A ±J spin glass on the Shastry–Sutherland lattice, repeating every 16 sites

The infinite Shastry–Sutherland lattice has sites (1,−2), (−2,−1), (2,1), (−1,2), repeated with periods (6,0) and (0,6), with metric R² = x² + y². Spins σ = ±1 have H = −Σ J σσ′, with bonds on the pairs at R² = 8 and those at 10. The couplings have periods (12,0) and (0,12). A cell's sites are a (1,−2), b (7,−2), c (−2,−1), d (4,−1), e (2,1), f (8,1), g (−1,2), h (5,2), i (1,4), j (7,4), k (−2,5), l (4,5), m (2,7), n (8,7), o (−1,8), p (5,8). Two letters name a bond, which may cross into the next cell. Unless listed, J = 1.

Sample 1: J = −1 on ao, cf, dp, fh, jk, ko, lm, mo.
Sample 2: J = −1 on ac, ad, ao, bp, cf, cg, fj, gi, jl, ko, lm, mp, no.
Sample 3: J = −1 on ad, bd, bf, dp, eh, gk, hl, ik, il, jk, jn, lm, lp.
Sample 4: J = −1 on ae, bd, cg, de, eh, no, np.

Bound each sample's ground-state energy per cell, E₀, over all configurations of the infinite lattice.

Per cell, E = −S + 2W, where S is the sum of the strengths |J|, and W is that sum over the broken (positive) terms. A loop with a negative product of J is frustrated: it must break a bond. If such loops are weighted so that those through each term add to at most its strength, their total weight is at most W. Those tried here repeat no letter, and loops must close in the infinite lattice.

Sample 1 has S = 40. Its shortest candidates have 3 terms (aco, bcf, bdp, cfg, fhj, ilm, jkn, kno, lmp), and the best weights give W ≥ 6. Breaking ac, bd, cf, fh, kn, lm in every cell would pay for these, but gives adpm no break. Allowing up to 4, 5 terms (15, 29 candidates) gives 13/2, 7.
The certificate puts weight 1 on ilm; 1/2 on bcf, bdp, cfg, fhj, jkn, kno, adpm, acom, bdhf, fgkj, aegco, acbno. So E₀ ≥ −40 + 2·7 = −26.
Setting σ = +1 only on o breaks cf, co, dp, fh, jk, lm, no, so W = 7 and E₀ = −26. The shortest loops proved 86% of W. A ground state can break terms with spare strength only at zero density, and here these are ad, ae, bn, bp, de, dh, eg, eh, ei, gi, gk, hj, hl, ik, jl, jn, ko, lp, mo, mp, np.

Sample 2 has S = 40. Its shortest candidates have 3 terms (ade, amo, bcf, bdp, bnp, egi, fhj, gik, hjl, ilm), and the best weights give W ≥ 7. Breaking ad, am, bc, bp, gi, hj, il in every cell would pay for these, but gives fgkj no break. Allowing up to 4 terms (18 candidates) gives 8.
The certificate puts weight 1 on amo, ade, bnp, bcf, egi, hjl, ilm, fgkj. So E₀ ≥ −40 + 2·8 = −24.
Setting σ = +1 only on c, m, o breaks ad, am, bc, bp, fj, gi, im, jl, so W = 8 and E₀ = −24. The shortest loops proved 88% of W. Strength is spare on ac, bd, cg, co, dh, dp, eh, fh, ik, jn, kn, ko, lp, mp, no.

Sample 3 has S = 40. Its shortest candidates have 3 terms (ade, bcf, deh, hjl), and the best weights give W ≥ 3. Breaking bc, de, hj in every cell would pay for these, but gives ehli no break. Allowing up to 4, 5, 6 terms (8, 20, 58 candidates) gives 4, 29/6, 5.
The certificate puts weight 1 on bcf, deh, hjl, amikno, gilmok. So E₀ ≥ −40 + 2·5 = −30.
Setting σ = +1 only on d, f, h, j, k, l, and reversing all spins with each step of (12,0), breaks bc, de, hl, ko, no, so W = 5 and E₀ = −30. The shortest loops proved 60% of W. Strength is spare on ac, ad, ae, bd, bn, bp, cg, co, dp, eg, ei, fg, fh, fj, jk, jn, lp, mp, np.

Sample 4 has S = 40. Its shortest candidates have 3 terms (bdp, bnp, cfg, kno), and the best weights give W ≥ 3. Breaking bp, cf, kn in every cell would pay for these, but gives bcon no break. Allowing up to 4, 5, 6 terms (10, 26, 68 candidates) gives 5, 35/6, 6.
The certificate puts weight 1 on bdp, kno, ehli, jlpn, acfge, bcgkjf. So E₀ ≥ −40 + 2·6 = −28.
Setting σ = +1 only on e breaks bd, cg, eg, ei, no, np, so W = 6 and E₀ = −28. The shortest loops proved 50% of W. Strength is spare on ad, am, ao, bn, co, de, dh, fh, gi, hj, ik, im, lm, mo, mp.

All this took 0.3 s, with the cell's loops already listed.